Envelope bounds from Coulomb and oscillator tangents

(a) A particle in two dimensions has H = −∇² + V with V = 4r + √(r² + 4) (ħ²/2m = 1). E(n, ℓ) is the level with n radial nodes and angular momentum ℓ. Enclose E(0, 2), E(0, 8) and E(1, 0).
(b) As in (a), with V = 4r + √(r² + 16).

Bounds are rounded outwards (lower ones down, upper ones up). Percentage gaps come from the rounded numbers as printed.

(a) Here V′ = 4 + r/√(r² + 4), and
  (r²V′)′ = 8r + 2r²(r² + 6)/(r² + 4)^(3/2) ≥ 0
  (V′/r)′ = −4/r² − r/(r² + 4)^(3/2) ≤ 0
So V is convex in −1/r and concave in r². It lies above each tangent A − Z/r, with levels A − Z²/(2n + 2ℓ + 1)², and below each tangent B + ω²r², with levels B + ω(4n + 2ℓ + 2).

E(0, 2). The best Coulomb contact solves r³V′ = 25/2, near r = 1.40. At r = 4/3, Z = r²V′ = 64/9 + 32√13/117 and A = V + rV′ = 32/3 + 34√13/39, so E ≥ 32/3 + 34√13/39 − (64/45 + 32√13/585)² > 11.18. For the oscillator r³V′ = 18 near 1.57. At r = 3/2, ω² = V′/(2r) = 23/15 and B = V − rV′/2 = 101/20, so E ≤ 101/20 + 6√(23/15) = 101/20 + 2√345/5 < 12.48.

E(0, 8). The best Coulomb contact solves r³V′ = 289/2, near r = 3.10. At r = 19/6, Z = r²V′ = 361/9 + 6859√505/18180 and A = V + rV′ = 76/3 + 433√505/1515, so E ≥ 76/3 + 433√505/1515 − (361/153 + 6859√505/309060)² > 23.58. For the oscillator r³V′ = 162 near 3.22. At r = 10/3, ω² = V′/(2r) = 3/5 + 3√34/136 and B = V − rV′/2 = 20/3 + 43√34/102, so E ≤ 20/3 + 43√34/102 + 18√(3/5 + 3√34/136) < 24.49.

E(1, 0). The best Coulomb contact solves r³V′ = 9/2, near r = 1.00. At r = 1, Z = r²V′ = 4 + √5/5 and A = V + rV′ = 8 + 6√5/5, so E ≥ 8 + 6√5/5 − (4/3 + √5/15)² > 8.48. For the oscillator r³V′ = 18 near 1.57. At r = 3/2, ω² = V′/(2r) = 23/15 and B = V − rV′/2 = 101/20, so E ≤ 101/20 + 6√(23/15) = 101/20 + 2√345/5 < 12.48.

The bounds, and their gap as a share of the state's kinetic energy, are
level | lower | upper | numerical (uncertified) | kinetic energy (uncertified) | gap
E(0, 2) | 11.18 | 12.48 | 12.187 | 3.53 | 37%
E(0, 8) | 23.58 | 24.49 | 24.265 | 7.73 | 12%
E(1, 0) | 8.48 | 12.48 | 11.818 | 3.41 | 117%

(b) Here V′ = 4 + r/√(r² + 16), and
  (r²V′)′ = 8r + 2r²(r² + 24)/(r² + 16)^(3/2) ≥ 0
  (V′/r)′ = −4/r² − r/(r² + 16)^(3/2) ≤ 0
So V is convex in −1/r and concave in r².

E(0, 2). The best Coulomb contact solves r³V′ = 25/2, near r = 1.42. At r = 7/5, Z = r²V′ = 196/25 + 343√449/11225 and A = V + rV′ = 56/5 + 498√449/2245, so E ≥ 56/5 + 498√449/2245 − (196/125 + 343√449/56125)² > 13.01. For the oscillator r³V′ = 18 near 1.60. At r = 3/2, ω² = V′/(2r) = 4/3 + √73/73 and B = V − rV′/2 = 3 + 137√73/292, so E ≤ 3 + 137√73/292 + 6√(4/3 + √73/73) < 14.24.

E(0, 8). The best Coulomb contact solves r³V′ = 289/2, near r = 3.15. At r = 16/5, Z = r²V′ = 1024/25 + 1024√41/1025 and A = V + rV′ = 128/5 + 228√41/205, so E ≥ 128/5 + 228√41/205 − (1024/425 + 1024√41/17425)² > 24.96. For the oscillator r³V′ = 162 near 3.27. At r = 10/3, ω² = V′/(2r) = 3/5 + 3√61/244 and B = V − rV′/2 = 20/3 + 97√61/183, so E ≤ 20/3 + 97√61/183 + 18√(3/5 + 3√61/244) < 25.83.

E(1, 0). The best Coulomb contact solves r³V′ = 9/2, near r = 1.02. At r = 1, Z = r²V′ = 4 + √17/17 and A = V + rV′ = 8 + 18√17/17, so E ≥ 8 + 18√17/17 − (4/3 + √17/51)² > 10.36. For the oscillator r³V′ = 18 near 1.60. At r = 3/2, ω² = V′/(2r) = 4/3 + √73/73 and B = V − rV′/2 = 3 + 137√73/292, so E ≤ 3 + 137√73/292 + 6√(4/3 + √73/73) < 14.24.

The bounds, and their gap as a share of the state's kinetic energy, are
level | lower | upper | numerical (uncertified) | kinetic energy (uncertified) | gap
E(0, 2) | 13.01 | 14.24 | 13.944 | 3.41 | 36%
E(0, 8) | 24.96 | 25.83 | 25.618 | 7.50 | 12%
E(1, 0) | 10.36 | 14.24 | 13.577 | 3.29 | 118%